First hole band in a continuum model of alternately twisted trilayer WS₂ at 3°

Take a moiré period of 6.1 nm and a mass of 0.4 mₑ, rounded so that a wave p = (h, j), in reciprocal vectors 60° apart, costs 135|p|² = 135(h² + hj + j²) meV. Summing over g = (1, 0), (−1, 1), (0, −1), and with illustrative couplings, one valley's holes see −22 Σ cos(g·r + 145°) in layer 1, −44 Σ cos(g·r − 145°) in layer 2 and −22 Σ cos(g·r + 145°) in layer 3. Tunnelling out of layer 2 multiplies by −6 Σ exp(iq·r), over q = (−1/3, −1/3), (2/3, −1/3), (−1/3, 2/3). Bloch vector k has p = k + G + K in layers 1 and 3 and k + G − K in layer 2, with K = (1/3, 1/3). G is any reciprocal vector. With bands E₁(k) ≤ E₂(k) ≤ …, bound the first one's width W and the gap Δ = min E₂ − max E₁, and test whether the band is topological.

Bounds not marked as approximate are rounded outwards (lower ones down, upper ones up), scaled squared distances up and margins down. Percentages and bounds on W and Δ come from the printed numbers.

The potential is at least −119.7 and the tunnelling at most 25.5 in norm, so H ≥ 135|p|² − 145.2. Using that on the waves beyond a cutoff, in the Schur complement, gives a lower matrix to set against Ritz's. At Γ and ±K, combine each wave with its turns by 120°, which takes (1, 0) to (−1, 1), and by 240°, weighted by 1, ωᵐ and ω²ᵐ, with ω = exp(2πi/3). H conserves this rotation index m, and the waves with |p|² ≤ 1/3 give these small matrices:

k | m | layer: diagonal entry | size of coupling | lowest level ≤ | with more waves
Γ | 0 | 1: 45 − 22 cos 145° ≈ 63.02; 2: 45 − 44 cos 145° ≈ 81.04; 3: 45 − 22 cos 145° ≈ 63.02 | 12, 12 | 52.9 | [48.8, 48.9]
Γ | 1 | 1: 45 − 22 cos 265° ≈ 46.92; 2: 45 − 44 cos 265° ≈ 48.83; 3: 45 − 22 cos 265° ≈ 46.92 | 6, 6 | 39.4 | [35.8, 35.9]
Γ | 2 | 1: 45 − 22 cos 25° ≈ 25.0612; 2: 45 − 44 cos 25° ≈ 5.1225; 3: 45 − 22 cos 25° ≈ 25.0612 | 6, 6 | 2.1 | [−9.1, −9.0]
K | 0 | 1: 45 − 22 cos 145° ≈ 63.02; 2: 0; 3: 45 − 22 cos 145° ≈ 63.02 | 6√3, 6√3 | −3.2 | [−23.9, −23.8]
K | 1 | 1: 45 − 22 cos 25° ≈ 25.06; 3: 45 − 22 cos 25° ≈ 25.06 | 0 | 25.1 | [20.6, 20.7]
K | 2 | 1: 45 − 22 cos 265° ≈ 46.92; 3: 45 − 22 cos 265° ≈ 46.92 | 0 | 47.0 | [44.1, 44.2]
−K | 0 | 1: 0; 2: 45 − 44 cos 145° ≈ 81.04; 3: 0 | 6√3, 6√3 | −2.5 | [−7.8, −7.7]
−K | 1 | 2: 45 − 44 cos 25° ≈ 5.12 | – | 5.2 | [−8.4, −8.3]
−K | 2 | 2: 45 − 44 cos 265° ≈ 48.83 | – | 48.9 | [43.1, 43.2]

In the whole zone |k| ≤ 1/√3, and one lower matrix serves for all levels below 23 if the omitted waves lie higher:

waves | omitted waves at least | upper − lower for E₁ and E₂ at the corners
36 | 135(√(13/3) − 1/√3)² − 145.2 ≈ 160 | up to about 2.5
63 | 135(√(19/3) − 1/√3)² − 145.2 ≈ 362 | up to about 0.10
108 | 135(√(31/3) − 1/√3)² − 145.2 ≈ 794 | up to about 0.00067

The rotations and a mirror with complex conjugation leave 1/6 of the zone, a triangle with corners Γ = (0, 0), K′ = (2/3, −1/3) and K = (1/3, 1/3) (K′ is equivalent to −K). Cut it into cells, and let μ ≤ E₁ be the lower matrix's least eigenvalue. For any point c, μ − 135|k − c|² is concave in k, so its least value at the corners bounds the whole cell. With rounded entries, four triangles give E₁ ≥ −27.2:

corners | μ there | c | 135 × squared distance to c | least difference
Γ, (1/3, −1/6), (1/6, 1/6) | −9.1, −11.1, −17.0 | (0.2, 0.09) | 9.0, 6.7, 0.6 | −18.1
(1/6, 1/6), (1/3, −1/6), K | −17.0, −11.1, −23.9 | (0.33, 0.18) | 4.0, 16.1, 3.3 | −27.2
(1/3, −1/6), (1/2, 0), K | −11.1, −17.1, −23.9 | (0.33, 0.18) | 16.1, 4.2, 3.3 | −27.2
(1/3, −1/6), K′, (1/2, 0) | −11.1, −8.4, −17.1 | (0.46, −0.04) | 6.5, 9.2, 0.7 | −17.8

From above, freeze each cell's lowest state at its centre. Its energy is convex in k, so the corners prove E₁ ≤ −0.5:

corners | frozen state's energy there
Γ, (1/3, −1/6), (1/6, 1/6) | −3.5, −7.2, −11.6
(1/6, 1/6), (1/3, −1/6), K | −16.3, −0.5, −19.4
(1/3, −1/6), (1/2, 0), K | −0.5, −16.4, −19.4
(1/3, −1/6), K′, (1/2, 0) | −7.1, −3.4, −11.8

E₂ is bounded from below like E₁, after adding to the lower matrix a large multiple of the projector on the centre's lowest state, which has rank one. Conversely, E₁ ≤ −23.823 at K, E₁ ≥ −8.330 at K′ and E₂ ≤ −7.728 at K′, so Δ ≤ 0.602 and W ≥ 15.493. The slack is the distance to that, as a share of it. Now bisect the worst cell repeatedly, each half keeping its parent's bound if that is better. Here the corner values and distances aren't rounded.

triangles, at most | min E₁ ≥ | max E₁ ≤ | min E₂ ≥ | W ≤ | slack | time
4 | −27.1 | −0.5 | −7.9 | 26.6 | 72% | 0.4 s
16 | −23.9 | −6.9 | −7.8 | 17.0 | 9.7% | 1.6 s
64 | −23.838 | −8.329 | −7.730 | 15.509 | 0.10% | 2.3 s

So 15.493 ≤ W ≤ 15.509 and 0.599 ≤ Δ ≤ 0.602 meV. The band is isolated, with Δ/W ≥ 0.038, and has m = 2, 0 and 1 at Γ, K and −K. Up to sign, their sum is the Chern number modulo 3, so that is a multiple of 3, perhaps zero.

As the tunnelling varies from its 6 meV, these are the lowest state's m and the least margin by which it lies below the next:

tunnelling | Γ | K | −K
2 | 2, by 29 | 0, by 44 | 1, by 1.9
5 | 2, by 30 | 0, by 44 | 1, by 1.0
12 | 2, by 34 | 0, by 45 | 0, by 3.5
30 | 2, by 16 | 0, by 54 | 0, by 23

So bands 1 and 2 touch at −K between 5 and 12.